Gap between bands 1 and 2 in the continuum model of graphene twisted by 1.5°

Write wave vectors in the basis of two unit moiré reciprocal vectors, the second 60° anticlockwise of the first, so that G has integer entries and K = (1/3, 1/3). In one valley and in meV, layer 1 has 450 σ·p with p = k + G + K, and layer 2 has 450 σ·p with p = k + G − K. Tunnelling from 2 to 1 is T = Σ (110 σ·n) exp(iq·r), over q = (−1/3, −1/3), (2/3, −1/3), (−1/3, 2/3), where n is q's direction turned anticlockwise by 90°. Number the bands in order as …, −1, 1, …, continuing from the bare cones. Bound Δ = min E₂(k) − max E₁(k).

Bounds, including those on ‖W‖ and |k| below, are rounded outwards (lower ones down, upper ones up). Percentages and bounds on Δ come from the printed numbers.

T has two off-diagonal entries, each 110 times a sum of three phases. So W, which is all of H but the kinetic term, has ‖W‖ ≤ 3×110 = 330.

H has no lowest level, so a truncated matrix A gives no bound by itself. In the window |E| < 260, and for |k| ≤ 0.578, an omitted wave keeps a margin d = 450(|G ± K| − 0.578) − 330 − 260. If every d is positive, the omitted block of H − E has an inverse between ±1/d, even while W is being switched on. So by the Schur complement, with N states kept, bands 1 and 2 lie between levels N/2 + 1 and N/2 + 2 of A − R and the same levels of A + R, where R = Σ W|p⟩⟨p|W/d over the omitted states. A bound counts only if it falls inside the window. Where a coarse search puts the edges:

states | least d | E₁ at Γ, in A | certified | E₂ at Γ, in A | certified
24 | 450(√(7/3) − 0.578) − 590 ≈ −163 | 60.7 | no bound | 167.4 | no bound
48 | 450(√(13/3) − 0.578) − 590 ≈ 87 | 60.58 | [60.26, 60.84] | 167.27 | [166.97, 167.49]
108 | 450(√(25/3) − 0.578) − 590 ≈ 449 | 60.60 | [60.60, 60.61] | 167.29 | [167.28, 167.29]

In A, E₁ is too low with 48 states and too high with 24 states, and E₂ is too low with 48 states and too high with 24 states. Threefold rotations leave 1/3 of the zone, a polygon with corners Γ = (0, 0), M′ = (1/2, −1/2), M = (0, 1/2), K′ = (2/3, −1/3) and K = (1/3, 1/3).

k | bare cones | E₁ | E₂
Γ | 260, 260 | [60, 61] | [167, 168]
M′ | 130, 130 | [26, 27] | [192, 193]
K | 0, 260 | [−1, 1] | [225, 226]
K′ | 0, 260 | [−1, 1] | [225, 226]

A is affine in k. On a triangle, the top Ritz value of A + R in the centre's states up to band 1 is convex, and so greatest at a corner. Six triangles give E₁ ≤ 92:

corners | top Ritz value there
Γ, M, (1/6, 1/6) | 92, 47, 42
Γ, (1/3, −1/6), K | 92, 60, 54
Γ, M′, (1/3, −1/6) | 92, 47, 42
(1/6, 1/6), M, K | 45, 40, 11
(1/3, −1/6), M′, K′ | 45, 40, 11
(1/3, −1/6), K′, K | 49, 31, 64

For E₂, add to A − R a large multiple of the projector on the centre's states up to band 1. By its rank, the least eigenvalue is still at most the level that bounds E₂. That is concave, and so least at a corner. Six triangles give E₂ ≥ 132:

corners | least eigenvalue there
Γ, M, (1/6, 1/6) | 132, 167, 180
Γ, (1/3, −1/6), K | 132, 161, 180
Γ, M′, (1/3, −1/6) | 132, 167, 180
(1/6, 1/6), M, K | 176, 177, 218
(1/3, −1/6), M′, K′ | 176, 177, 218
(1/3, −1/6), K′, K | 170, 202, 165

Conversely, E₁ ≥ 60.60015 at Γ and E₂ ≤ 167.28914 there too, so Δ ≤ 106.68899. The slack is the distance to that, as a share of its size. Now bisect the worst cell repeatedly, each half keeping its parent's bound if that is better.

triangles | max E₁ ≤ | min E₂ ≥ | Δ ≥ | slack | time
6 + 6 | 92 | 132 | 40 | 63% | 0.2 s
24 + 24 | 63.1 | 165.3 | 102.2 | 4.2% | 1.1 s
100 + 100 | 60.60019 | 167.28882 | 106.68863 | 0.00034% | 4.7 s

So 106.68863 ≤ Δ ≤ 106.68899 meV. Discarding the cells whose bounds rule them out puts the maximum within 0.0012 of Γ and the minimum within 0.0023 of Γ, up to symmetry.